Weighted clusters for the spin-1/2 Heisenberg model on a 1/7-depleted honeycomb lattice, J = (0.8, 1, 0.6)

Spins 1/2 sit on an infinite honeycomb lattice with 1/7 of its sites removed. Its 2D cell has twelve sites (A1 to A6, B1 to B6), and B6(−1,0) is B6 shifted by (−1,0) cells. Each cell's 15 bonds form three symmetry classes:
class 1, J₁ = 0.8: A1–B1, A2–B2, A3–B3, A4–B4, A5–B6(−1,0), A6–B5 (making dimers)
class 2, J₂ = 1: A1–A2, A1–A6, A2–A3, A3–A4, A4–A5, A5–A6 (making hexagons)
class 3, J₃ = 0.6: B1–B4(1,−1), B2–B6, B3–B5(0,1) (making dimers)
H = Σ J Sᵢ·Sⱼ counts each bond once, with ħ = 1. Bound the ground-state energy per site, e.

Bounds are rounded outwards (lower ones down, upper ones up). Unless stated otherwise, gaps and percentages come from the printed numbers.

Let c₁, c₂, c₃ be the means of ⟨S·S⟩ over each class. Then e = 0.4 c₁ + 0.5 c₂ + 0.15 c₃. Adding angular momenta shows c₁ + c₃ ≥ −1 on a two-arm star (B1, A1, B4(1,−1)) and c₁ + 2c₂ ≥ −5/4 on a three-arm star (A1, A2, A6, B1). Multiplying by 0.15 and 0.25 and summing gives e ≥ −0.4625.

Any state bounds e from above. These repeat a unit along the given cell vectors, perhaps with commuting or disjoint gates on top, so that interval arithmetic can evaluate them on the infinite lattice.
optimized unit | repeated by | e ≤
twelve unentangled spins | (1,0) (0,1) | −0.2625 + 10⁻⁶
twelve spins with 15 commuting gates exp(−iθSᶻSᶻ), one a bond, in local axes | (1,0) (0,1) | −0.3792
one 12-site cluster | (1,0) (0,1) | −0.3780
two 12-site clusters joined by six 4-site gates | (1,0) (1,−2) | −0.3983

For Anderson's cluster bound, spread one cell's total couplings, 4.8 for c₁, 6 for c₂ and 1.8 for c₃, over the matching terms in a cluster, to make an operator W. Averaged over its symmetry copies, ⟨W⟩ = 12e in the ground state, so e ≥ λ/12 for its lowest eigenvalue λ. The weights can be tuned, and other terms added with weights that cancel over equivalent places, since neither changes that average. These are five of 46 clusters tried with tuned weights, each the best trade-off of bound and simplicity in its size range, except III, picked as a weaker contrast:
I, B1 with its two neighbours and three further sites: B1, A1, B4(1,−1), A2, A4(1,−1), A6
II, A1 with its three neighbours and four further sites: A1, A6, B1, A2, B5, A3, B2, B4(1,−1)
III, a class-3 bond with its two neighbours and four further sites: B1, B4(1,−1), A1, A4(1,−1), A2, A5(1,−1), B2, B6(0,−1)
IV, A1 with its three neighbours and seven further sites: A1, A6, B1, A2, B5, A3, B2, A5, B4(1,−1), B3(0,−1), B6
V, A1 with its three neighbours and nine further sites: A1, A6, B1, A2, B5, A3, B2, A5, B4(1,−1), A4, B3(0,−1), B6, A4(1,−1)

The table has certified lower bounds on e, with the number of free weights in brackets. The gap is from a row's best bound to the best trial state's energy, relative to that energy's magnitude, 0.3983.
cluster | sites | bonds by class | equal weights | tuned weights | added pair terms | added four-site terms | gap | seconds
I | 6 | 2+2+1 | −0.4647 | −0.4396 (2) | −0.4396 (3) | none free | 10% | 0.1
II | 8 | 3+3+1 | −0.4611 | −0.4366 (4) | −0.4295 (10) | −0.4286 (25) | 7.6% | 0.2
III | 8 | 4+2+1 | −0.5206 | −0.5184 (1) | none free | none free | 30% | 0.2
IV | 11 | 3+4+3 | −0.4439 | −0.4247 (7) | −0.4201 (31) | not run | 5.5% | 0.7
V | 13 | 4+6+3 | −0.4615 | −0.4211 (10) | −0.4148 (44) | not run | 4.1% | 8
On V, tuned weights close 64% of the gap from −0.4615 and added pair terms 10%. The 6 sites of I beat the 8 of III by 0.0788.

Number the sites of V from 1 to 13. Each row's terms share its weight evenly.
for | terms | equal weight | mean in a ground state of that W | tuned weight
c₁ | 1–3 | 1.2 | −0.602 | 2.3
c₁ | 2–5 | 1.2 | −0.455 | 1.1
c₁ | 4–7 | 1.2 | −0.455 | 1.1
c₁ | 9–13 | 1.2 | −0.727 | 0.3
c₂ | 1–2 | 1 | −0.242 | 2.2
c₂ | 1–4 | 1 | −0.242 | 2.2
c₂ | 2–8 | 1 | −0.390 | 0.7
c₂ | 4–6 | 1 | −0.390 | 0.7
c₂ | 6–10 | 1 | −0.461 | 0.1
c₂ | 8–10 | 1 | −0.461 | 0.1
c₃ | 3–9 | 0.6 | −0.136 | 1.2
c₃ | 5–11 | 0.6 | −0.488 | 0.3
c₃ | 7–12 | 0.6 | −0.488 | 0.3
Equal weights let c₂ be −0.461 on 8–10 but −0.242 on the equivalent 1–2. Tuning gives these two terms the weights 0.10 and 2.2, and both means become −0.364 in a mixture of the tuned W's lowest states. For total Sᶻ = 1/2, 3/2, 5/2, 7/2, 9/2, W's lowest levels are −5.0544, −4.9293, −4.7333, −4.4682, −3.1156, and no other sector goes below the least of them. With these rounded weights, interval Cholesky factorization proves W ≥ −5.0545, so e ≥ −0.4213. The table's −0.4211 comes from a separate certificate, with the weights tuned to seven decimals.

That optimum still tells apart operators that the lattice makes equivalent. Added terms equalize the sets (a), (b) and (c) in turn, each the best of up to four tried, using six of the 34 further free weights.
set | added terms | mean just before its turn | weight
(a) | S·S on 1–12 | −0.153 | 0.27
(a) | S·S on 2–9 | −0.183 | −0.03
(a) | S·S on 8–11 | −0.343 | −0.24
(b) | S·S on 1–5 | 0.175 | −0.58
(b) | S·S on 3–4 | 0.189 | 0.05
(b) | S·S on 6–7 | 0.228 | 0.53
(c) | S·S on 6–11 | −0.289 | −0.05
(c) | S·S on 8–12 | −0.288 | −0.08
(c) | S·S on 9–10 | −0.144 | 0.13
The 13 earlier weights are now 2.29, 1.17, 0.97, 0.37, 2.17, 2.25, 0.75, 0.82, 0, 0.01, 1.24, 0.46, 0.1. With this rounding, W ≥ −5.0046, so e ≥ −0.4171, a gain of 0.0042. With unrounded weights, the three steps bring 46%, 34% and 20% of the gain. The table's −0.4148 comes from a separate certificate, with all 44 free weights tuned to seven decimals.

The best lower bound is the table's entry for V with added pair terms, whose certificate isn't printed. So −0.4148 ≤ e ≤ −0.3983, which is 0.1358 to 0.1523 below the unentangled state's −0.2625. Quantum Monte Carlo on 768 sites at temperature 1/40 gives an uncertified −0.4016 ± 0.0001, 80% of the way from the lower bound to the upper.
uncertified mean | optimum of cluster V | best trial state | difference × coefficient in e
c₁ | −0.3895 | −0.3815 | 0.0032
c₂ | −0.3698 | −0.3580 | 0.0059
c₃ | −0.4934 | −0.4447 | 0.0073
The last column adds up to 0.0164, which differs from cluster V's gap of 0.0165 owing to rounding.

Retuning cluster V, without added terms, at other values of J₃ gives these bounds, beside its uncertified means:
J₃ | e ≥ | c₁ | c₂ | c₃
0 | −0.3732 | −0.56 | −0.30 | −0.02
0.2 | −0.3824 | −0.52 | −0.32 | −0.27
0.4 | −0.3992 | −0.47 | −0.34 | −0.39
0.8 | −0.4468 | −0.37 | −0.38 | −0.54
1 | −0.4751 | −0.32 | −0.40 | −0.59
1.4 | −0.5372 | −0.25 | −0.42 | −0.65
Used as a trial state at another J₃, the original ground state has energy e + (0.25 c₃)(J₃ − 0.6), which can't be below that row's bound. Since e ≤ −0.3983, J₃ = 1.4 gives c₃ ≥ (−0.5372 + 0.3983)/0.2 ≥ −0.695 and J₃ = 0 gives c₃ ≤ (−0.3732 + 0.3983)/(−0.15) ≤ −0.167.